The vorticity at which a superconducting ring nucleates in a non-uniform field

The linearized Ginzburg–Landau operator H = (−i∇ − A)² − 6r² acts on the continuum ring 1/3 < r < 1, with ∂ψ/∂r = 0 at r = 1/3 and ∂ψ/∂r = −½ψ at r = 1. The field is B = 8 − 4r², in the hole too, plus a line of 2/3 flux quanta at the centre, so A_φ = (2/3)/r + 4r − r³. Which angular factor e^(imφ) has the lowest level E, and what is E?

Bounds are rounded outwards (lower ones down, upper ones up). Gaps come from the printed numbers.

The enclosed flux is Φ = 2/3 + 4r² − r⁴ quanta, and sector m has the potential (m − Φ)²/r² − 6r². Since 89/81 ≤ Φ ≤ 11/3, any m < 1 or m > 4 has a higher potential everywhere than the nearer of those two, and can't be lowest. Put r = 1/3 + (2/3)x and call the radial function f(x). For f > 0 obeying the boundary conditions, a sector's lowest level lies within the range of Hf/f (Barta). When its numerator and denominator are expanded in x^j(1 − x)^(n − j), with n the larger degree, Hf/f is a weighted mean of the ratios of their coefficients. Numerical solutions suggest separating the sectors at −0.2.

m = 2: Hf = [−(6561 + 26244x + 26244x²)f″ − (13122 + 26244x)f′ + (19372 − 94976x − 42752x² + 87040x³ + 1024x⁴ − 48128x⁵ − 11264x⁶ + 4096x⁷ + 1024x⁸)f]/(2916 + 11664x + 11664x²), with f′(1) = −(1/3)f(1) and f′(0) = 0.
  f = 17 + 28x² − 70x³ + 78x⁴ − 46x⁵ + 11x⁶, f′ = 56x − 210x² + 312x³ − 230x⁴ + 66x⁵,
  Hf/f = (−19046 − 531734x + 2256654x² − 4312148x³ − 387707x⁴ + 8483186x⁵ − 7700454x⁶ + 3180672x⁷ − 661632x⁸ − 970240x⁹ + 544256x¹⁰ + 118272x¹¹ − 116224x¹² − 1024x¹³ + 5632x¹⁴)/(24786 + 99144x + 139968x² + 61236x³ − 131220x⁴ − 20412x⁵ + 202662x⁶ − 204120x⁷ + 64152x⁸).
The ratios are −19046/24786 ≈ −0.77, −798378/446148 ≈ −1.79, −6389074/3684366 ≈ −1.73, −25640296/18496188 ≈ −1.39, −70023141/62946234 ≈ −1.11, −154418046/153337860 ≈ −1.01, −284796081/275532840 ≈ −1.03, −413113392/371195136 ≈ −1.11, −439555248/377223966 ≈ −1.17, −325606230/288173700 ≈ −1.13, −159696684/163067094 ≈ −0.98, −48528072/66301092 ≈ −0.73, −8430885/18305190 ≈ −0.46, −922914/3070548 ≈ −0.30, −111537/236196 ≈ −0.47, all below −0.2.

m = 1: Hf = [−(6561 + 26244x + 26244x²)f″ − (13122 + 26244x)f′ − (1688 + 6848x − 35008x² − 66304x³ + 9344x⁴ + 48128x⁵ + 11264x⁶ − 4096x⁷ − 1024x⁸)f]/(2916 + 11664x + 11664x²).
  f = 7 − x², f′ = −2x,
  Hf/f = (653 + 15398x + 175860x² + 235488x³ − 50208x⁴ − 201600x⁵ − 34752x⁶ + 38400x⁷ + 9216x⁸ − 2048x⁹ − 512x¹⁰)/(10206 + 40824x + 39366x² − 5832x³ − 5832x⁴).
The ratios are 653/10206 ≈ 0.06, 21928/142884 ≈ 0.15, 343827/866052 ≈ 0.40, 2275056/3003480 ≈ 0.76, 7952850/6628068 ≈ 1.20, 16395264/9762768 ≈ 1.68, 20833686/9751104 ≈ 2.14, 16341264/6537672 ≈ 2.50, 7599825/2821230 ≈ 2.69, 1883736/708588 ≈ 2.66, 185895/78732 ≈ 2.36, all above −0.2.

m = 3: Hf = [−(6561 + 26244x + 26244x²)f″ − (13122 + 26244x)f′ + (92920 − 183104x − 120512x² + 107776x³ + 11392x⁴ − 48128x⁵ − 11264x⁶ + 4096x⁷ + 1024x⁸)f]/(2916 + 11664x + 11664x²).
  f = 5 + 34x² − 83x³ + 142x⁴ − 195x⁵ + 176x⁶ − 89x⁷ + 19x⁸, f′ = 68x − 249x² + 568x³ − 975x⁴ + 1056x⁵ − 623x⁶ + 152x⁷,
  Hf/f = (9226 − 162515x + 2072241x² − 10189960x³ + 22614463x⁴ − 15327281x⁵ − 20327857x⁶ + 40139182x⁷ − 25421484x⁸ + 9116864x⁹ − 1198240x¹⁰ − 2371776x¹¹ + 932032x¹² + 304640x¹³ − 199168x¹⁴ − 6656x¹⁵ + 9728x¹⁶)/(7290 + 29160x + 78732x² + 77274x³ − 78732x⁴ + 59778x⁵ − 52488x⁶ − 240570x⁷ + 535086x⁸ − 408240x⁹ + 110808x¹⁰).
The ratios are 9226/7290 ≈ 1.27, −14899/145800 ≈ −0.10, 741636/1390932 ≈ 0.53, 6923899/8323722 ≈ 0.83, 21565909/34626042 ≈ 0.62, 33991312/105446934 ≈ 0.32, 49460554/242265654 ≈ 0.20, 124004964/427417074 ≈ 0.29, 267651207/584249760 ≈ 0.46, 349785837/620136972 ≈ 0.56, 265682160/509232744 ≈ 0.52, 109072251/320262822 ≈ 0.34, 18979515/151382682 ≈ 0.13, 1555686/52037478 ≈ 0.03, 1879362/12269070 ≈ 0.15, 634230/1771470 ≈ 0.36, −6561/118098 ≈ −0.06, all above −0.2.

m = 4: Hf = [−(6561 + 26244x + 26244x²)f″ − (13122 + 26244x)f′ + (218956 − 271232x − 198272x² + 128512x³ + 21760x⁴ − 48128x⁵ − 11264x⁶ + 4096x⁷ + 1024x⁸)f]/(2916 + 11664x + 11664x²).
  f = 2 + 4x² − 3x³, f′ = 8x − 9x²,
  Hf/f = (192712 − 369647x + 324933x² − 388092x³ + 32064x⁴ + 506304x⁵ − 160512x⁶ − 124800x⁷ + 50688x⁸ + 25088x⁹ − 4096x¹⁰ − 1536x¹¹)/(2916 + 11664x + 17496x² + 18954x³ + 5832x⁴ − 17496x⁵).
The ratios are 192712/2916 ≈ 66.09, 1750185/43740 ≈ 40.01, 7227623/294516 ≈ 24.54, 17699670/1182438 ≈ 14.97, 27862236/3149280 ≈ 8.85, 28565622/5820336 ≈ 4.91, 18640962/7569936 ≈ 2.46, 7533648/6884676 ≈ 1.09, 2195748/4266108 ≈ 0.51, 887193/1705860 ≈ 0.52, 401679/393660 ≈ 1.02, 83106/39366 ≈ 2.11, all above −0.2.

So the ground state has m = 2. Polynomials fitted to flatten Hf/f about the numerical energies, checked exactly, for it and for m = 3, which lies about 1.18 higher:
degree | E ≥ | E ≤ | m = 3 level ≥ | ≤ | E's gap/splitting | seconds
3 | −2.9 | 3.6 | −7 | 10 | 5.5 | 0.009
4 | −2.4 | 0.9 | −3.4 | 4.5 | 2.8 | 0.01
6 | −1.11 | −0.67 | −0.5 | 1.1 | 0.37 | 0.02
8 | −0.928 | −0.870 | 0.16 | 0.40 | 0.049 | 0.02
11 | −0.9011 | −0.8989 | 0.270 | 0.281 | 0.0019 | 0.04
15 | −0.900007 | −0.899985 | 0.27519 | 0.27533 | 1.9e-5 | 0.05
20 | −0.899996517 | −0.899996461 | 0.27525737 | 0.27525781 | 4.7e-8 | 0.08

The candidate sectors' lowest levels are about 1.764 (m = 1), −0.900 (m = 2), 0.275 (m = 3) and 3.826 (m = 4).

The lowest sector as B is scaled, with the flux line fixed:
factor | m | lower | upper
0.3 | 1 | −2.1066 | −2.1065
0.55 | 1 | −1.3715 | −1.3714
0.85 | 2 | −1.2627 | −1.2626
1 | 2 | −0.9000 | −0.8999
1.1 | 2 | −0.5244 | −0.5243